First stop band for sound in a laminate of three layers

Longitudinal waves cross an infinite laminate of period 1, obeying −(p u′)′ = λ w u with λ = (2πν)². Its layers have thicknesses d = 0.1, 0.7 and 0.2, moduli p = 20, 1 and 20, and densities w = 3, 3 and 1.5. Bound the frequencies ν₁ and ν₂ at the edges of the first gap.

Bounds are rounded outwards (lower ones down, upper ones up). Percentages come from the printed numbers, and those after “at least” are rounded down.

The edges are the two lowest antiperiodic eigenvalues λⱼ = 1/xⱼ, and by Hadamard's theorem the period's transfer matrix has (2 + tr T)/4 = Π(1 − λxⱼ). A layer with r = d/p, m = wd and φ² = λrm multiplies (u, pu′) by [[cos φ, r sin φ/φ], [−λm sin φ/φ, cos φ]]. The running product T is a power series with exact rational coefficients, shown here cut short and rounded:

through layer | r | m | T₁₁ | T₁₂ | T₂₁ | T₂₂
1 | 0.005 | 0.3 | 1 − 0.00075λ + 9.3750×10⁻⁸λ² | 0.005 − 1.2500×10⁻⁶λ | −0.3λ + 0.000075λ² | 1 − 0.00075λ + 9.3750×10⁻⁸λ²
2 | 0.7 | 2.1 | 1 − 0.94575λ + 0.14209λ² | 0.705 − 0.17570λ | −2.4λ + 0.73665λ² | 1 − 0.74625λ + 0.093164λ²
3 | 0.01 | 0.3 | 1 − 0.97125λ + 0.15089λ² | 0.715 − 0.18423λ | −2.7λ + 1.0241λ² | 1 − 0.95925λ + 0.14710λ²

The full, unrounded product has
(2 + tr T)/4 ≈ 1 − 0.482625 λ + 0.0744972 λ² − 0.00448370 λ³ + 0.000142176 λ⁴ − 2.77373×10⁻⁶ λ⁵ + …

The xⱼ are the Green's operator's eigenvalues, all positive, and Newton's identities give its traces sₙ = Σ xⱼⁿ:
s₁ = Σr Σm/4 = 0.715×2.7/4 = 0.482625
s₂ ≈ 0.482625 s₁ − 0.0744972 × 2 ≈ 0.0839325
s₃ ≈ 0.482625 s₂ − 0.0744972 s₁ + 0.00448370 × 3 ≈ 0.0180048
s₄ ≈ 0.482625 s₃ − 0.0744972 s₂ + 0.00448370 s₁ − 0.000142176 × 4 ≈ 0.00403207
s₅ ≈ 0.482625 s₄ − 0.0744972 s₃ + 0.00448370 s₂ − 0.000142176 s₁ + 2.77373×10⁻⁶ × 5 ≈ 0.000926250

Since x₁ ≤ s₁, ν₁ ≥ 0.229 (Lyapunov, Krein). The ratio sₙ/sₙ₋₁ bounds x₁ from below, being a weighted mean of the xⱼ. Likewise the roots of (s₃ − xs₂)(s₅ − xs₄) = (s₄ − xs₃)² are Ritz values, and bound x₁ and x₂ from below. From these s₂ to s₅, x² − 0.36114x + 0.029431 ≈ 0, so x₁ ≥ 0.23691 and x₂ ≥ 0.124. Each leaves less of s₅ for the other: x₁⁵ + x₂⁵ ≤ s₅, with x₂ ≤ x₁, gives x₁ ≤ 0.24579 and x₂ ≤ 0.179. The exact traces confirm all four. Without rounding, in terms of ν = 1/(2π√x), and ending at other traces, against a true gap of about 0.08039 (uncertified, from the roots of 2 + tr T):

last trace | ν₁ | ν₂ | share of the gap proved
1 | ≥ 0.229 | ≥ 0.323 | none
2 | [0.295, 0.382] | ≥ 0.351 | none
3 | [0.310, 0.344] | ≥ 0.354 | 12.4%
4 | [0.317, 0.335] | [0.361, 0.813] | 32.3%
5 | [0.3210, 0.3270] | [0.376, 0.452] | 61.0%
6 | [0.32300, 0.32379] | [0.396, 0.410] | 89.8%
7 | [0.323282, 0.323358] | [0.4024, 0.4046] | 98.3%
8 | [0.3233097, 0.3233170] | [0.40351, 0.40384] | 99.8%
9 | [0.3233124, 0.3233132] | [0.403674, 0.403722] | 99.96%

Nine traces take 22 ms and forbid 0.3233132 < ν < 0.403674, a band 22% as wide as its central frequency. By their upper bounds, the two edges supply at least 50% and 32% of s₁, and 79% and 20% of s₃. The travel time is Σ√(rm) ≈ 0.03873 + 1.212 + 0.05477, so Bragg's condition gives ν ≈ 0.383, inside the gap.